Conditions for an energy difference from 2-RDM bounds: 6 electrons in 6 orbitals of the molecule CN=COC with its C1–N–C3–O dihedral at 95°

The molecule C₃H₇NO (SMILES CN=COC, with its heavy atoms numbered from the left), turned about its N–C3 bond so that the dihedral C1–N–C3–O is 95° (from 180°). Bond lengths in Å: C1–N 1.43; N–C3 1.26; C3–H9 1.10. We keep 6 electrons in 6 localized RHF/6-31G orbitals, and freeze the other 34. Filled in the mean field: 1 = σ(C1–N), 2 = σ(C3–H9), 3 = sp(N) − sp(C3). Empty: 4 = π*(N–C3), 5 = σ*(C3–H9), 6 = σ*(C1–N).

H = Σ h_pq E_pq + ½ Σ (pq|rs)(E_pq E_rs − δ_qr E_ps), where E_pq = a_p†a_q + b_p†b_q, and a and b annihilate up and down electrons. Our bounds are for this finite model, defined by these rounded integrals, with h_pq = h_qp, (pq|rs) = (qp|rs) = (rs|pq) and all others zero. Repulsion integrals under 10 were replaced by their mean field. All energies are in millihartree.
h11 = −2924, h22 = −2613, h33 = −2635, h44 = −2155, h55 = −1711, h66 = −1848, h12 = 9, h13 = −102, h14 = 66, h16 = 325, h23 = 35, h24 = −43, h25 = −227, h34 = −85, h36 = 93, h45 = −14, h46 = 16, h56 = 1
(11|11) = 672, (11|22) = 268, (11|33) = 485, (11|44) = 396, (11|55) = 275, (11|66) = 637, (22|22) = 703, (22|33) = 314, (22|44) = 441, (22|55) = 642, (22|66) = 233, (33|33) = 587, (33|44) = 456, (33|55) = 321, (33|66) = 464, (44|44) = 520, (44|55) = 432, (44|66) = 358, (55|55) = 636, (55|66) = 242, (66|66) = 663
(13|13) = 41, (14|14) = 40, (16|16) = 155, (24|24) = 35, (25|25) = 158, (34|34) = 115, (36|36) = 27, (45|45) = 24, (46|46) = 16
(11|13) = 53, (11|14) = −84, (11|16) = −50, (11|24) = 11, (11|25) = 43, (11|34) = 67, (11|36) = −27, (11|46) = 24, (22|13) = −34, (22|14) = 46, (22|16) = −34, (22|23) = −10, (22|25) = 20, (22|34) = −86, (33|13) = 22, (33|14) = −22, (33|16) = −116, (33|24) = 10, (33|25) = 60, (33|34) = 99, (33|36) = −39, (33|46) = 17, (44|13) = −25, (44|14) = 18, (44|16) = −79, (44|25) = 104, (44|34) = −34, (44|46) = 19, (55|13) = −30, (55|14) = 40, (55|16) = −39, (55|34) = −76, (66|13) = 59, (66|14) = −82, (66|16) = −14, (66|24) = 11, (66|25) = 33, (66|34) = 80, (66|36) = −25, (66|46) = 15
(13|14) = −10, (13|25) = −11, (13|34) = 29, (13|36) = −25, (14|16) = 11, (14|25) = 16, (14|34) = −35, (14|46) = −13, (16|25) = −11, (16|34) = −42, (16|36) = 28, (16|46) = −32, (23|24) = −16, (23|45) = −12, (24|35) = −11, (24|45) = 25, (25|34) = −30, (34|36) = −20, (35|45) = −10

Let Δ be the energy of the lowest triplet with 6 electrons less that of the lowest singlet with 6, which is a spin gap within these orbitals. The difference of two lower bounds only estimates Δ. A rigorous window takes each lower bound against the other state's upper bound, so its width is the sum of the two gaps. Which conditions narrow it? The variational 2-RDM (two-electron reduced density matrix) lower bound, or bootstrap, is a semidefinite program. Its unknowns are the one- and two-body moments (expectation values), and it minimizes ⟨H⟩ under conditions that the true state meets. The moments that it finds, the minimizer, need not be those of any state. They can be taken real, and averaged over spin rotations. For an open shell, averaging over rotations makes the program smaller but the bound weaker. We start with the sum rules ⟨N⟩ = 6, ⟨E_pq N⟩ = 6⟨E_pq⟩ and ⟨S²⟩ = 0 for the singlet, or ⟨N⟩ = 6, ⟨E_pq N⟩ = 6⟨E_pq⟩ and ⟨S²⟩ = 2 for the triplet, and with ⟨O†O⟩ ≥ 0 for every O that removes two electrons (the P condition), adds two (Q) or moves one (G). At each step we try further conditions, going on to larger ones, up to a limit, if none gains much. We shortlist them by their results, and from that list keep for both states the cheapest that narrows the window at least half as much as the best. Where a cost differs between the states we give the larger.

For orbital 1, say, α1 = a1†a1, β1 = b1†b1, α1′ = 1 − α1, n1 = E11, m1 = 2 − n1, q1 = n1 − 1, S1 is its spin, and z1, s1 and d1 project on zero, single and double occupation. Numbers are computed in floating point unless they are called proved. Proved bounds are rounded outwards. Unproved energies and gains can be off by 1 in their last digit, as we round them so that they add up. Working uses the printed numbers, an expectation value given without working uses the unrounded moments, and a 0 may be a small number rounded.

The upper bounds come from trial states. Their main configurations are given as the number of electrons in each orbital, with their weights rounded down.
With 6 electrons, the lowest singlet eigenvector is at −10250.402, with 222000 95.4%, 220200 1.8%, 202020 0.71%, 022002 0.54%, 221100 0.38%, 121200 0.36%.
With 6 electrons, the lowest triplet eigenvector is at −10012.094, with 221100 86.7%, 122100 6.7%, 221001 3.5%, 201120 0.68%, 021102 0.58%, 212100 0.43%.
They put Δ at 238.308.

Step 1. P, Q and G leave gaps of 4.102 and 13.654. So the difference of the two lower bounds has an error of −9.552, and the window on Δ has width 17.756.

We look at the singlet. We show a few of the moments, rounded, in units of 10⁻⁴. We mostly pick ones that differ a lot from the trial state's, or that a test below depends on.
moment | meaning | trial state | minimizer
m1m2 | holes in σ(C1–N) times holes in σ(C3–H9) | 7 | 120
m2m3 | holes in σ(C3–H9) times holes in orbital 3 | 24 | 178
m2n4 | holes in σ(C3–H9) times electrons in π*(N–C3) | 45 | 193
m2n5 | holes in σ(C3–H9) times electrons in σ*(C3–H9) | 316 | 379
m2n6 | holes in σ(C3–H9) times electrons in σ*(C1–N) | 4 | 121
E43² | a pair from orbital 3 to π*(N–C3) | −2675 | −2775
E52² | a pair from σ(C3–H9) to σ*(C3–H9) | −1716 | −1811
Against the trial state, the minimizer changes the terms of H that move no electrons by +3.92. Among the others, it saves most on moving a pair from σ(C3–H9) to σ*(C3–H9) (−1.51), then a pair from orbital 3 to π*(N–C3) (−1.15), then a pair from σ(C3–H9) to π*(N–C3) (−1.10).
With K = n4 + n5 + n6 electrons excited, ⟨K(K − 1)⟩/⟨K⟩ would be 1 for double excitations alone. It is 1.00 in the trial state and 1.65 in the minimizer, whose excitations come in larger bunches.

To find the numbered tests, we scan thousands of simple inequalities at the minimizer, and pick a few that it breaks, favouring short ones with a large estimated gain.

(1) An odd number of electrons in σ(C3–H9), π*(N–C3) and σ*(C3–H9) leaves a net spin. With Y = m2 − n4 − n5 + 1 and T = S2 − S4 − S5, Y + 2Tz is odd, so its square is at least 1, and averaging over rotations gives 3Y² + 4T² ≥ 3.
⟨Y²⟩ = ⟨1 + 3 m2 − n4 − n5 + 2 z2 + 2 d4 + 2 d5 − 2 m2n4 − 2 m2n5 + 2 n4n5⟩ = 10000 + 3(202) − 593 − 192 + 2(97) + 2(264) + 2(90) − 2(193) − 2(379) + 2(106) = 9791
⟨T²⟩ = ⟨¾ s2 + ¾ s4 + ¾ s5 − 2 S2·S4 − 2 S2·S5 + 2 S4·S5⟩ = ¾(8) + ¾(65) + ¾(12) − 2(9) − 2(−4) + 2(−9) ≈ 36
⟨3Y² + 4T² − 3⟩ = 3(9791) + 4(36) − 30000 = −483, which is impossible. The trial state gives 69.

We look at the triplet. The unit is now 10⁻³.
moment | meaning | trial state | minimizer
q4 | excess electrons in π*(N–C3) | −38 | −133
s4 | π*(N–C3) singly occupied | 957 | 858
m2n5 | holes in σ(C3–H9) times electrons in σ*(C3–H9) | 34 | 76
S3·S5 | spin correlation of orbital 3 and σ*(C3–H9) | 0 | 10
E52² | a pair from σ(C3–H9) to σ*(C3–H9) | −174 | −242
Against the trial state, the minimizer changes the terms of H that move no electrons by +3.83. Among the others, it saves most on moving a pair from σ(C3–H9) to σ*(C3–H9) (−10.80), then a pair from σ(C1–N) to σ*(C1–N) (−8.41).

(2) X = m2 − n5, or 2 less the electrons in σ(C3–H9) and σ*(C3–H9), takes integer values, so X² ≥ X.
⟨X⟩ = ⟨m2 − n5⟩ = 53 − 42 = 11
⟨X²⟩ = ⟨m2 + n5 + 2 z2 + 2 d5 − 2 m2n5⟩ = 53 + 42 + 2(16) + 2(15) − 2(76) = 5
⟨½X(X − 1)⟩ = ½(5) − ½(11) = −3, which is impossible. The trial state gives 0.6. Mixing in 3/3.6 ≈ 83% of the trial state would repair it, so alone it can close at most that much of the gap.

(3) The spin of orbital 3 can couple to σ*(C3–H9) only while that holds one electron, and S3·S5 is −¾ in a singlet and ¼ in a triplet. So S3·S5 ≤ ¼ s5.
⟨¼ s5 − S3·S5⟩ = ¼(11) − 10 = −7.25, which is impossible. The trial state gives 1.1.

Erdahl's T1 condition is ⟨O†O + OO†⟩ ≥ 0 for any sum O of products of three annihilators. The three-body terms cancel. T2 is like T1, but for products of a creator followed by two annihilators. T2′ extends T2 by letting each of its two squares add its own single annihilators, on any of the same orbitals, to O. Braces limit O to some orbitals. Three sets in braces give the orbitals for each of O's three factors. Doublet or quartet limits O to that spin. We can ask that a few orbitals have a positive reduced density matrix, with only the electron numbers and spins that the other orbitals can complete. Its higher moments are new unknowns, shared with any other condition on those orbitals.
A condition's cost is its number of Lagrange multipliers: one for an equation or inequality, and r(r + 1)/2 for each spin block with r rows, which makes 2034 for P, Q and G. Its gain is the rise in the bound when we add it and solve again.
To search for good orbitals for a type of condition, we estimate the gains of many choices for one state, solve with up to three of the most promising, and list the best for that state. Other candidates may just take the orbitals of a numbered test. In all we solve with 15 conditions, and list 8.
condition | cost | singlet's gain | triplet's gain | error | width
(2) alone | 1 | 0.000 | 0.272 | −9.280 | 17.484
density matrix of {3,5} | 15 | 0.000 | 1.145 | −8.407 | 16.611
(2) for every choice of orbitals | 15 | 0.000 | 0.272 | −9.280 | 17.484
quartet T2 on {1,2,3} | 45 | 0.079 | 0.000 | −9.631 | 17.677
T1 on {2,5}{2,5}{2,3,4} | 58 | 1.365 | 5.001 | −5.916 | 11.390
T2′ on {2,4} | 81 | 0.091 | 0.192 | −9.451 | 17.473
density matrix of {2,4,5} | 105 | 1.959 | 3.327 | −8.184 | 12.470
doublet T2 on {2,3,4}†{5}{2,3,5} | 120 | 0.644 | 3.598 | −6.598 | 13.514
We keep T1 on {2,5}{2,5}{2,3,4}, and the gaps become 2.737 and 8.653.

Step 2. The triplet has the larger gap. The unit is now 10⁻⁴.
moment | meaning | trial state | minimizer
d6 | σ*(C1–N) doubly occupied | 72 | 129
q4 | excess electrons in π*(N–C3) | −384 | −1130
s4 | π*(N–C3) singly occupied | 9570 | 8782
S3·S6 | spin correlation of orbital 3 and σ*(C1–N) | 94 | 162
E61² | a pair from σ(C1–N) to σ*(C1–N) | −1451 | −1975

The negative eigenvalues of the whole T1 matrix, over spin orbitals, add up to −1358 in those units, with most weight on products of the orbitals 136 (11%), 146 (11%), 156 (8%) and 126 (7%). Those of T2 add up to −4594, led by 4†16 (4%), 6†36 (3%), 6†46 (3%) and 3†16 (3%).

(4) The spin of orbital 3 can couple to σ*(C1–N) only while that holds one electron. So S3·S6 ≤ ¼ s6.
⟨¼ s6 − S3·S6⟩ = ¼(475) − 162 ≈ −43, which is impossible. The trial state gives 8.6. So alone it can close at most 43/51.6 ≈ 83% of the gap.

(5) This tests the amplitude for moving an electron from σ(C1–N) to orbital 3 with the T2′ operators u = E36a1, v = a3E36 and w = β6a6, writing (u,v) for ⟨u†v + vu†⟩.
(u,u) = ⟨½ m1 + ½ n6 + ½ m1q3 − ½ m1n6 − ½ q3n6 − 2 S3·S6⟩ = ½(960) + ½(734) + ½(599) − ½(590) − ½(−18) − 2(162) = 536.5
(v,v) = ⟨½ − ½ q3 + ½ s3 − 2 S3·S6⟩ = 5000 − ½(1438) + ½(8509) − 2(162) = 8211.5
(w,w) = ⟨α6β6 + α6′β6⟩ = ⟨½ n6⟩ = ½(734) = 367
(u,v) = ⟨−½ E31 − ½ E31n3 + ½ E31n6⟩ = −½(2242) − ½(2261) + ½(18) = −2242.5
(u,w) = ⟨−½ E31n6 − ½ E61E36⟩ = −½(18) − ½(59) = −38.5
(v,w) = ⟨¼ n6 − ¼ q3n6 + S3·S6⟩ = ¼(734) − ¼(−18) + 162 = 350
For O = 7u + 2v − w, (O,O) = 49(536.5) + 4(8211.5) + 367 + 28(−2242.5) − 14(−38.5) − 4(350) = −4149.5, which is impossible. The trial state gives 1522.

We solve with 17 conditions, and list 9.
condition | cost | singlet's gain | triplet's gain | error | width
(4) alone | 1 | 0.000 | 0.712 | −5.204 | 10.678
(4) for every choice of orbitals | 30 | 0.003 | 1.080 | −4.839 | 10.307
doublet T2 on {4,6}†{1}{4,6} | 36 | 0.000 | 0.840 | −5.076 | 10.550
T1 on {2,4,5} | 37 | 0.587 | 0.246 | −6.257 | 10.557
T1 on {1,3,6} | 37 | 0.109 | 1.165 | −4.860 | 10.116
T2′ on {4,6} | 81 | 0.000 | 0.717 | −5.199 | 10.673
density matrix of {1,3,6} | 105 | 0.496 | 2.504 | −3.908 | 8.390
density matrix of {1,4,6} | 105 | 0.301 | 2.490 | −3.727 | 8.599
(5) for every choice of orbitals | 120 | 0.000 | 0.496 | −5.420 | 10.894
We keep the density matrix of {1,3,6}, and the gaps become 2.241 and 6.149.

Step 3. The triplet has the larger gap.
moment | meaning | trial state | minimizer
q4 | excess electrons in π*(N–C3) | −384 | −968
s4 | π*(N–C3) singly occupied | 9570 | 8953
n5n6 | electrons in σ*(C3–H9) times electrons in σ*(C1–N) | 10 | 260
S5·S6 | spin correlation of σ*(C3–H9) and σ*(C1–N) | 0 | 58
E61² | a pair from σ(C1–N) to σ*(C1–N) | −1451 | −1689

(6) The spin of σ*(C1–N) can couple to σ*(C3–H9) only while that holds one electron. So S5·S6 ≤ ¼ s5.
⟨¼ s5 − S5·S6⟩ = ¼(149) − 58 = −20.75, which is impossible. The trial state gives 9.7. So alone it can close at most 20.75/30.45 ≈ 68% of the gap.

(7) This tests the spins and occupations of σ(C3–H9), σ*(C3–H9) and σ*(C1–N) with the T2 operators u = E62a5 and v = E65a2.
(u,u) = ⟨n5 − ½ m2n5 + ½ m2n6 − ½ n5n6 − 2 S2·S6⟩ = 315 − ½(486) + ½(309) − ½(260) − 2(57) = −17.5, which is already impossible
(v,v) = ⟨n5 − ½ m2n5 + ½ m2n6 − ½ n5n6 − 2 S5·S6⟩ = 315 − ½(486) + ½(309) − ½(260) − 2(58) = −19.5, which is already impossible
(u,v) = ⟨−½ n5 + ¼ m2n5 − ¼ m2n6 + ¼ n5n6 − S2·S5 + S2·S6 + S5·S6⟩ = −½(315) + ¼(486) − ¼(309) + ¼(260) − 23 + 57 + 58 ≈ 44
For O = u − v, (O,O) = −17.5 + (−19.5) − 2(44) = −125, which is impossible. The trial state gives 61.

We solve with 17 conditions, and list 8.
condition | cost | singlet's gain | triplet's gain | error | width
(6) alone | 1 | 0.000 | 0.056 | −3.852 | 8.334
density matrix of {4,6} | 15 | 0.000 | 0.630 | −3.278 | 7.760
(6) for every choice of orbitals | 30 | 0.001 | 0.228 | −3.681 | 8.161
quartet T2 on {1,2,3} | 45 | 0.018 | 0.000 | −3.926 | 8.372
T1 on {5}{2,4,6}{2,4,6} | 51 | 0.598 | 0.063 | −4.443 | 7.729
T2′ on {4,6} | 81 | 0.000 | 0.401 | −3.507 | 7.989
density matrix of {2,5,6} | 105 | 0.051 | 0.338 | −3.621 | 8.001
T1 on {1,6}{1,3,6}{1,4,6} | 115 | 0.233 | 1.673 | −2.468 | 6.484
We keep T1 on {1,6}{1,3,6}{1,4,6}, and the gaps become 2.008 and 4.476.

Step 4. The triplet has the larger gap.
moment | meaning | trial state | minimizer
q4 | excess electrons in π*(N–C3) | −384 | −807
s4 | π*(N–C3) singly occupied | 9570 | 9127
m1m2 | holes in σ(C1–N) times holes in σ(C3–H9) | 17 | 252
S1·S5 | spin correlation of σ(C1–N) and σ*(C3–H9) | 0 | 47
E52 | an electron from σ(C3–H9) to σ*(C3–H9) | −419 | −402

(8) This tests the amplitude for moving an electron from σ(C3–H9) to orbital 3 with the T2 operators u = E15a2, v = E35a2 and w = E15a3.
(u,u) = ⟨m2 − ½ m1m2 + ½ m1n5 − ½ m2n5 − 2 S1·S5⟩ = 62
(v,v) = ⟨½ m2 + ½ n5 + ½ m2q3 − ½ m2n5 − ½ q3n5 − 2 S3·S5⟩ = 81
(w,w) = ⟨1 − ½ m1 − q3 − ½ n5 + ½ m1q3 + ½ m1n5 + ½ q3n5 − 2 S1·S5⟩ = 8633
(u,v) = ⟨½ E31m2 + E51E35⟩ = 45
(u,w) = ⟨−E32 + ½ E32m1 + ½ E32n5⟩ = 901
(v,w) = ⟨−½ E31E32⟩ = 1
For O = 9u − 3v − w, (O,O) = 81(62) + 9(81) + 8633 − 54(45) − 18(901) + 6(1) = −4258, which is impossible. The trial state gives 3609. So alone it can close at most 4258/7867 ≈ 54% of the gap.

(9) The spin of σ(C1–N) can couple to σ*(C3–H9) only while that holds one electron. So S1·S5 ≤ ¼ s5.
⟨¼ s5 − S1·S5⟩ = ¼(122) − 47 = −16.5, which is impossible. The trial state gives 9.7.

We solve with 30 conditions, and list 11. From a long list like this one we also drop some at random, but never the best of all for that state.
condition | cost | singlet's gain | triplet's gain | error | width
(8) alone | 1 | 0.000 | 0.075 | −2.393 | 6.409
(8) with any coefficients | 6 | 0.000 | 0.077 | −2.391 | 6.407
(9) for every choice of orbitals | 30 | 0.000 | 0.141 | −2.327 | 6.343
T1 on {2,4,5} | 37 | 0.514 | 0.116 | −2.866 | 5.854
T2′ on {5,6} | 81 | 0.000 | 0.005 | −2.463 | 6.479
doublet T2 on {1,2,3,4}†{2}{4,5} | 136 | 0.043 | 0.218 | −2.293 | 6.223
T1 on {2,3,4,5} | 220 | 0.689 | 0.788 | −2.369 | 5.007
density matrices of {1,2,5}, {1,3,5} and {4,5,6} | 315 | 0.105 | 1.470 | −1.103 | 4.909
T2′ on {1,3,4}†{5}{2,3,5} | 346 | 0.096 | 0.638 | −1.926 | 5.750
T1 on {2,5}{4,5,6}{1,2,3,4} | 808 | 0.947 | 2.654 | −0.761 | 2.883
T1 on {1,2,3,4,5} | 875 | 1.163 | 1.544 | −2.087 | 3.777
We keep T1 on {2,5}{4,5,6}{1,2,3,4}, and the gaps become 1.061 and 1.822.

Step 5. The triplet has the larger gap.
moment | meaning | trial state | minimizer
q4 | excess electrons in π*(N–C3) | −384 | −466
s4 | π*(N–C3) singly occupied | 9570 | 9489
m2n6 | holes in σ(C3–H9) times electrons in σ*(C1–N) | 13 | 97
E41 | an electron from σ(C1–N) to π*(N–C3) | −444 | −440
E61² | a pair from σ(C1–N) to σ*(C1–N) | −1451 | −1498

We solve with 24 conditions, and list 10.
condition | cost | singlet's gain | triplet's gain | error | width
T2′ on {3,4,6} | 606 | 0.024 | 0.098 | −0.687 | 2.761
T1 on {1,3,4}{1,2,3,6}{2,3,4,6} | 796 | 0.441 | 0.409 | −0.793 | 2.033
density matrix of {1,3,4,6} | 860 | 0.498 | 0.645 | −0.614 | 1.740
T1 on {1,2,3,4,6} | 875 | 0.444 | 0.412 | −0.793 | 2.027
doublet T2 on {1,3,4}†{1,3,6}{1,4,6} | 903 | 0.143 | 0.266 | −0.638 | 2.474
T1 on {4,6}{1,3,4}{1,2,3,5,6} | 925 | 0.188 | 0.397 | −0.552 | 2.298
T2 on {1,3,4}†{1,3,6}{1,4,6} | 1074 | 0.233 | 0.266 | −0.728 | 2.384
all of T1 | 2695 | 0.569 | 0.777 | −0.553 | 1.537
T2′ on {1,3,4,6} | 2928 | 0.395 | 0.448 | −0.708 | 2.040
T2′ on {1,2,4,6}†{1,2,6}{1,3,4,6} | 4761 | 0.264 | 0.462 | −0.563 | 2.157
We keep T1 on {1,3,4}{1,2,3,6}{2,3,4,6}, and the gaps become 0.620 and 1.413.

For comparison, P, Q and G would leave 0.501 and 1.088 with all of T1 at a cost of 2695, or 0.043 and 0.399 with all of T2′ at a cost of 30201.

For the member of the multiplet with Sz = S, which S₊ annihilates, instead of the average over rotations, P, Q and G alone would cost 5772 and leave an energy gap of 0.249 for the triplet.

For the conditions that we kept, the Lagrange multipliers write H as a constant plus terms with nonnegative expectation values (a sum-of-squares certificate, too long to print). Rounding them and the trial states, checking in exact arithmetic and rounding the result outwards proves −10251.023 ≤ E(singlet) ≤ −10250.402 and −10013.508 ≤ E(triplet) ≤ −10012.094.
So 236.894 ≤ Δ ≤ 238.929.